The fourth gap of the optical superlattice −2 cos 2x − 3 cos 4x − 1.5 cos 6x

An atom on the infinite line has H = −d²/dx² + V with V = −2 cos 2x − 3 cos 4x − 1.5 cos 6x, of period π, in recoil units. Bound the gap between bands 4 and 5.

Bounds are rounded outwards (lower ones down, upper ones up). Percentages, and bounds on the gap for this V, come from the printed numbers.

V is even, so by Floquet theory gap n lies between the levels aₙ and bₙ that grow out of cos nx and sin nx. Here they are a₄ and b₄, of period π. Adding the amplitudes gives V ≥ v = −6.5.

a₄ is the third level among 1, cos 2x, cos 4x, …, where
V × 1 = −2 cos 2x − 3 cos 4x − 1.5 cos 6x
V cos 2x = −1 − 1.5 cos 2x − 1.75 cos 4x − 1.5 cos 6x − 0.75 cos 8x
V cos 4x = −1.5 − 1.75 cos 2x − cos 6x − 1.5 cos 8x − 0.75 cos 10x
V cos 6x = −0.75 − 1.5 cos 2x − cos 4x − cos 8x − 1.5 cos 10x − 0.75 cos 12x
Twice the mean of f(H − E)g, for f and g up to cos 6x, is the matrix

  [−2E, −2, −3, −1.5]
  [−2, 2.5 − E, −1.75, −1.5]
  [−3, −1.75, 16 − E, −1]
  [−1.5, −1.5, −1, 36 − E]

At E = 16.427 its pivots in Gaussian elimination (exact in sign) are −32.9, −13.8, 0.0249 and −0.0755. As three are negative, min–max gives a₄ < 16.427. On the omitted waves H − E ≥ q² + v − E, where q ≥ 8 is the wave number. So the Schur complement is at least the matrix minus Σ uuᵀ/(q² + v − E), with u each wave's column of couplings. For the lower bound take E = 16.369:

omitted | u | denominator
cos 8x | (0, −0.75, −1.5, −1) | 64 − 6.5 − 16.369 = 41.131
cos 10x | (0, 0, −0.75, −1.5) | 100 − 6.5 − 16.369 = 77.131
cos 12x | (0, 0, 0, −0.75) | 144 − 6.5 − 16.369 = 121.131

The entries that change are
(2, 2): −13.869 − 0.5625/41.131 ≈ −13.882676
(2, 3): −1.75 − 1.125/41.131 ≈ −1.777352
(2, 4): −1.5 − 0.75/41.131 ≈ −1.518234
(3, 3): −0.369 − 2.25/41.131 − 0.5625/77.131 ≈ −0.430996
(3, 4): −1 − 1.5/41.131 − 1.125/77.131 ≈ −1.051054
(4, 4): 19.631 − 1/41.131 − 2.25/77.131 − 0.5625/121.131 ≈ 19.572873

The pivots become −32.7, −13.8, 0.0286 and 0.195. As only two are negative, a₄ ≥ 16.369.

b₄ is the second level among sin 2x, sin 4x, sin 6x, …, where
V sin 2x = 1.5 sin 2x − 0.25 sin 4x − 1.5 sin 6x − 0.75 sin 8x
V sin 4x = −0.25 sin 2x − sin 6x − 1.5 sin 8x − 0.75 sin 10x
V sin 6x = −1.5 sin 2x − sin 4x − sin 8x − 1.5 sin 10x − 0.75 sin 12x
V sin 8x = −0.75 sin 2x − 1.5 sin 4x − sin 6x − sin 10x − 1.5 sin 12x − 0.75 sin 14x
Up to sin 8x the matrix is

  [5.5 − E, −0.25, −1.5, −0.75]
  [−0.25, 16 − E, −1, −1.5]
  [−1.5, −1, 36 − E, −1]
  [−0.75, −1.5, −1, 64 − E]

At E = 15.912 its pivots are −10.4, 0.0940, 10.4 and −0.0695. As two are negative, b₄ < 15.912. For the lower bound take E = 15.902:

omitted | u | denominator
sin 10x | (0, −0.75, −1.5, −1) | 100 − 6.5 − 15.902 = 77.598
sin 12x | (0, 0, −0.75, −1.5) | 144 − 6.5 − 15.902 = 121.598
sin 14x | (0, 0, 0, −0.75) | 196 − 6.5 − 15.902 = 173.598

The entries that change are
(2, 2): 0.098 − 0.5625/77.598 ≈ 0.090751
(2, 3): −1 − 1.125/77.598 ≈ −1.014498
(2, 4): −1.5 − 0.75/77.598 ≈ −1.509665
(3, 3): 20.098 − 2.25/77.598 − 0.5625/121.598 ≈ 20.064379
(3, 4): −1 − 1.5/77.598 − 1.125/121.598 ≈ −1.028582
(4, 4): 48.098 − 1/77.598 − 2.25/121.598 − 0.5625/173.598 ≈ 48.063369

The pivots become −10.4, 0.0968, 10.4 and 0.462. As only one is negative, b₄ ≥ 15.902.

So 0.457 ≤ a₄ − b₄ ≤ 0.525. With other numbers of waves in each sector:

waves | b₄ | a₄ | uncertainty/gap | time
3 | [15.895, 15.961] | [16.361, 16.452] | 33% | 2 ms
4 | [15.9024, 15.9120] | [16.369, 16.427] | 14% | 2 ms
5 | [15.903180, 15.903265] | [16.3753, 16.3842] | 1.9% | 2 ms
6 | [15.9031839, 15.9031935] | [16.376011, 16.376077] | 0.016% | 2 ms
7 | [15.90318428, 15.90318464] | [16.3760141, 16.3760229] | 0.0019% | 2 ms
8 | [15.90318429, 15.90318430] | [16.37601447, 16.37601480] | 7.2×10⁻⁵% | 2 ms

The gap therefore lies in [0.47283017, 0.47283051]. Against a₄ ≈ 16.37601, the upper bound from four waves, 16.42691, is 0.05090 too high and the lower one, 16.36927, is 0.00674 too low. Using the smallest denominator throughout would leave it 0.01392 too low. Aronszajn's projection of V − v on the same waves leaves it 0.00385 too low.

Perturbatively, a₄ − b₄ is about twice the amplitude for scattering from wave number −4 to 4. Keeping only forward steps:
−4 → −2 → 0 → 2 → 4: (−1)×(−1)×(−1)×(−1)/(12×16×12) ≈ 0.0004340
−4 → −2 → 0 → 4: (−1)×(−1)×(−1.5)/(12×16) ≈ −0.007813
−4 → −2 → 2 → 4: (−1)×(−1.5)×(−1)/(12×12) ≈ −0.01042
−4 → −2 → 4: (−1)×(−0.75)/12 ≈ 0.06250
−4 → 0 → 2 → 4: (−1.5)×(−1)×(−1)/(16×12) ≈ −0.007813
−4 → 0 → 4: (−1.5)×(−1.5)/16 ≈ 0.1406
−4 → 2 → 4: (−0.75)×(−1)/12 ≈ 0.06250
Twice their sum is about 0.480, which is 1.02 times the true value.

Changing one amplitude:

amplitude of cos 6x | a₄ − b₄
1.5 | [−0.0357, −0.0356]
0 | [0.225, 0.226]
−0.75 | [0.351, 0.352]
−1.5 | [0.472, 0.473]
−3 | [0.697, 0.698]
−4.5 | [0.893, 0.894]

The change of sign proves that gap 4 closes for some amplitude between 0 and 1.5.